A relativistic kinetic energy with a quadratic-plus-quartic potential in three dimensions

(a) A particle in three dimensions has H = √(p² + M²) + V with M = 0 and V = 9r⁴ + r² (ħ = c = 1). Enclose its lowest energy E₀.
(b) As in (a), with M = 1.

Bounds are rounded outwards (lower ones down, upper ones up), and Kato's constant is rounded down. Gaps and percentages come from the rounded numbers as printed.

(a) As e^(−t|p|) preserves positivity, Barta's |p| ≥ (|p|φ)/φ holds for φ > 0. On the Poisson kernel b(b² + r²)^(−2), and on its integral over b, |p| acts as −∂/∂b.

Kato's inequality has the constant 2/π > 5/8 here, so |p| ≥ (5/8)/r. With U = V + (5/8)/r,
  r(U − 15/8) = 9r⁵ + r³ − 15r/8 + 5/8 = (r − 5/12)²(9r³ + 15r²/2 + 91r/16 + 55/16) + 5r/2304 + 65/2304 ≥ 0
so E₀ ≥ 15/8 = 1.875.

φ = (1/4 + r²)^(−1) gives |p| ≥ 1/(1/4 + r²). With U = V + 1/(1/4 + r²),
  (4r² + 1)(U − 11/4) = 36r⁶ + 13r⁴ − 10r² + 5/4 = 36r²(r² − 1/4)² + 31(r² − 49/248)² + 79/1984 ≥ 0
so E₀ ≥ 11/4 = 2.75.

φ = (4/9 + r²)^(−2) gives |p| ≥ (2 − 3r²/2)/(4/9 + r²). With U = V + (2 − 3r²/2)/(4/9 + r²),
  (9r² + 4)(U − 25/8) = 81r⁶ + 45r⁴ − 301r²/8 + 11/2 = (r² − 1/4)²(81r² + 171/2) + r²/16 + 5/32 ≥ 0
so E₀ ≥ 25/8 = 3.125.

Upper bound. The state ψ = e^(−a²r²/2) has ⟨H⟩ = 2a/√π + 135/(4a⁴) + 3/(2a²). That is least near a = 2.68, and a = 5/2 gives E₀ ≤ 5/√π + 108/125 + 6/25 = 138/125 + 5/√π < 3.925.

So 3.125 ≤ E₀ ≤ 3.925, a gap of 21% of the height above M + min V (3.88). Numerically (uncertified) E₀ ≈ 3.8791. On the same scale the lower bounds 1.875, 2.750 and 3.125 miss it by 52%, 29% and 19%, and the upper by 1.2%.

(b) By Cauchy–Schwarz, √(p² + M²) ≥ k|p| + M√(1 − k²) for 0 ≤ k ≤ 1.

Kato's inequality has the constant 2/π > 5/8 here, so |p| ≥ (5/8)/r. With k = 4/5 and U = V + (4/5)((5/8)/r),
  r(U − 3/2) = 9r⁵ + r³ − 3r/2 + 1/2 = r(r − 1/3)²(9r² + 6r + 4) + 2(r − 1/2)² + r/18 ≥ 0
so E₀ ≥ 3/2 + 3/5 = 21/10 = 2.1.

φ = (1/4 + r²)^(−1) gives |p| ≥ 1/(1/4 + r²). With k = 12/13 and U = V + (12/13)(1/(1/4 + r²)),
  (4r² + 1)(U − 13/5) = 36r⁶ + 13r⁴ − 47r²/5 + 71/65 = (r² − 1/5)²(36r² + 355/13) + 6r⁴/65 + 27r²/325 ≥ 0
so E₀ ≥ 13/5 + 5/13 = 194/65 > 2.98.

φ = (4/9 + r²)^(−2) gives |p| ≥ (2 − 3r²/2)/(4/9 + r²). With k = 12/13 and U = V + (12/13)((2 − 3r²/2)/(4/9 + r²)),
  (9r² + 4)(U − 29/10) = 81r⁶ + 45r⁴ − 4493r²/130 + 326/65 = (r² − 1/4)²(81r² + 5216/65) + 683r⁴/130 + 519r²/1040 ≥ 0
so E₀ ≥ 29/10 + 5/13 = 427/130 > 3.28.

Upper bound. The state ψ = e^(−a²r²/2) has ⟨H⟩ ≤ √(3a²/2 + 1) + 135/(4a⁴) + 3/(2a²), by concavity of the root. That is least near a = 2.66, and a = 8/3 gives E₀ ≤ √105/3 + 10935/16384 + 27/128 < 4.30.

So 3.28 ≤ E₀ ≤ 4.30, a gap of 33% of the height above M + min V (3.07). Numerically (uncertified) E₀ ≈ 4.070. On the same scale the lower bounds 2.10, 2.98 and 3.28 miss it by 64%, 36% and 26%, and the upper by 7.5%.